Sharing out the kinetic energy in H₆⁵⁺ as an evenly spaced chain

Nuclei 1–6, each of charge 1, are fixed on the z axis at 0, 0.8, 1.6, 2.4, 3.2 and 4. An electron in ℝ³, at distances r₁, …, r₆ from them, has H = −½Δ − 1/r₁ − … − 1/r₆ in atomic units. How well do fragments of fewer than 6 nuclei bound its ground energy E from below?

Bounds are rounded outwards (lower ones down, upper ones up). Gaps, and the percentages of them closed, come from the printed bounds.

The point group D∞h makes the sites within {1,6}, {2,5} and {3,4} equivalent. The distances are
site | to 1 | to 2 | to 3 | to 4 | to 5 | to 6
1 | 0 | 0.8 | 1.6 | 2.4 | 3.2 | 4
2 | 0.8 | 0 | 0.8 | 1.6 | 2.4 | 3.2
3 | 1.6 | 0.8 | 0 | 0.8 | 1.6 | 2.4

If H is an average of Hamiltonians with charges on fewer sites, E is at least the average of their ground energies, since H's ground state is a trial state for each of these fragments. If each fragment's weight is shared among its images under D∞h, it's enough to match the total charges 2 on {1,6}, 2 on {2,5} and 2 on {3,4}. Single atoms do best with charge 6 each and the weights 1/3, 1/3 and 1/3, which gives E ≥ −18. For more sites, a search with linear programs picks weights, and charges in steps of 0.5. Beyond pairs it skips some sets of sites, favouring the most spread out. Pairs are certified in spheroidal coordinates, larger fragments by Birman–Schwinger.

With nearest-neighbour pairs:
−½Δ − 3/r₁ − 3/r₂ (sites 0.8 apart) ≥ −9.119, weight 2/3
−½Δ − 3/r₃ − 3/r₄ (sites 0.8 apart) ≥ −9.119, weight 1/3
The charges add up: (2/3)(3) = 2 on {1,6}; (2/3)(3) = 2 on {2,5}; (1/3)(6) = 2 on {3,4}. So E ≥ −(2/3)(9.119) − (1/3)(9.119) ≥ −9.119.

With all pairs:
−½Δ − 3/r₁ − 3/r₄ (sites 2.4 apart) ≥ −5.794, weight 2/3
−½Δ − 3/r₂ − 3/r₅ (sites 2.4 apart) ≥ −5.794, weight 1/3
The charges add up: (2/3)(3) = 2 on {1,6}; (1/3)(6) = 2 on {2,5}; (2/3)(3) = 2 on {3,4}. So E ≥ −(2/3)(5.794) − (1/3)(5.794) ≥ −5.794.

With triples:
−½Δ − 2/r₁ − 2/r₃ − 2/r₅ (sites 1.6, 3.2, 1.6 apart) ≥ −4.613, weight 1
Its images average to H, so E ≥ −4.613.

With quadruples:
−½Δ − 1.5/r₁ − 1.5/r₂ − 1.5/r₄ − 1.5/r₅ (sites 0.8, 2.4, 3.2, 1.6, 2.4, 0.8 apart) ≥ −4.577, weight 1/3
−½Δ − 0.5/r₁ − 1.5/r₂ − 1.5/r₄ − 1.5/r₆ (sites 0.8, 2.4, 4, 1.6, 3.2, 1.6 apart) ≥ −3.339, weight 1/9
−½Δ − 1.5/r₁ − 1.5/r₂ − 2/r₄ − 2/r₆ ≥ −4.979, weight 1/9
−½Δ − 2/r₁ − 1.5/r₃ − 1/r₄ − 1.5/r₅ (sites 1.6, 2.4, 3.2, 0.8, 1.6, 0.8 apart) ≥ −4.649, weight 4/9
The charges add up: (1/3)(1.5) + (1/9)(2) + (1/9)(3.5) + (4/9)(2) = 2 on {1,6}; (1/3)(3) + (1/9)(1.5) + (1/9)(1.5) + (4/9)(1.5) = 2 on {2,5}; (1/3)(1.5) + (1/9)(1.5) + (1/9)(2) + (4/9)(2.5) = 2 on {3,4}. So E ≥ −(1/3)(4.577) − (1/9)(3.339) − (1/9)(4.979) − (4/9)(4.649) ≥ −4.517.

All 6 nuclei together, with 20 Sturmian shells each, give −4.3475 ≤ E ≤ −4.3458 in 1.1 s. Gaps are measured from −4.3458.
fragments | site sets tried | lower | gap/(−E) | previous gap closed | added time
atoms | 3 | −18 | 314% | – | –
nearest-neighbour pairs | 3 | −9.119 | 110% | 65% | 0.1 s
all pairs | 9 | −5.794 | 33% | 70% | 0.4 s
triples | 8 | −4.613 | 6.1% | 82% | 5.0 s
quadruples | 8 | −4.517 | 3.9% | 36% | 13 s

By weight, the chosen pairs are 2.40 apart, against 1.87 over all 15 pairs. Searching again without one pair and its equivalents takes −5.794 to −6.169 for {1,4} and −5.956 for {2,5}. The pair bound lets each fragment choose its own state, with these uncertified moments:
state | ⟨−½Δ⟩ | ⟨1/r⟩ at 1,6 | ⟨1/r⟩ at 2,5 | ⟨1/r⟩ at 3,4
{1,4}, charges 3, 3 | 4.30 | 1.68 | – | 1.68
{2,5}, charges 3, 3 | 4.30 | – | 1.68 | –
all 6 | 1.4 | 0.570 | 0.944 | 1.36
On average they pay 4.30 of kinetic energy for 10.1 of attraction, where the real state pays 1.4 for 5.7.

The nuclei repel by at least 10.87, so the −9.119 from nearest-neighbour pairs, unlike the atoms' bound, puts this geometry above −0.5, the energy of hydrogen and 5 distant bare nuclei.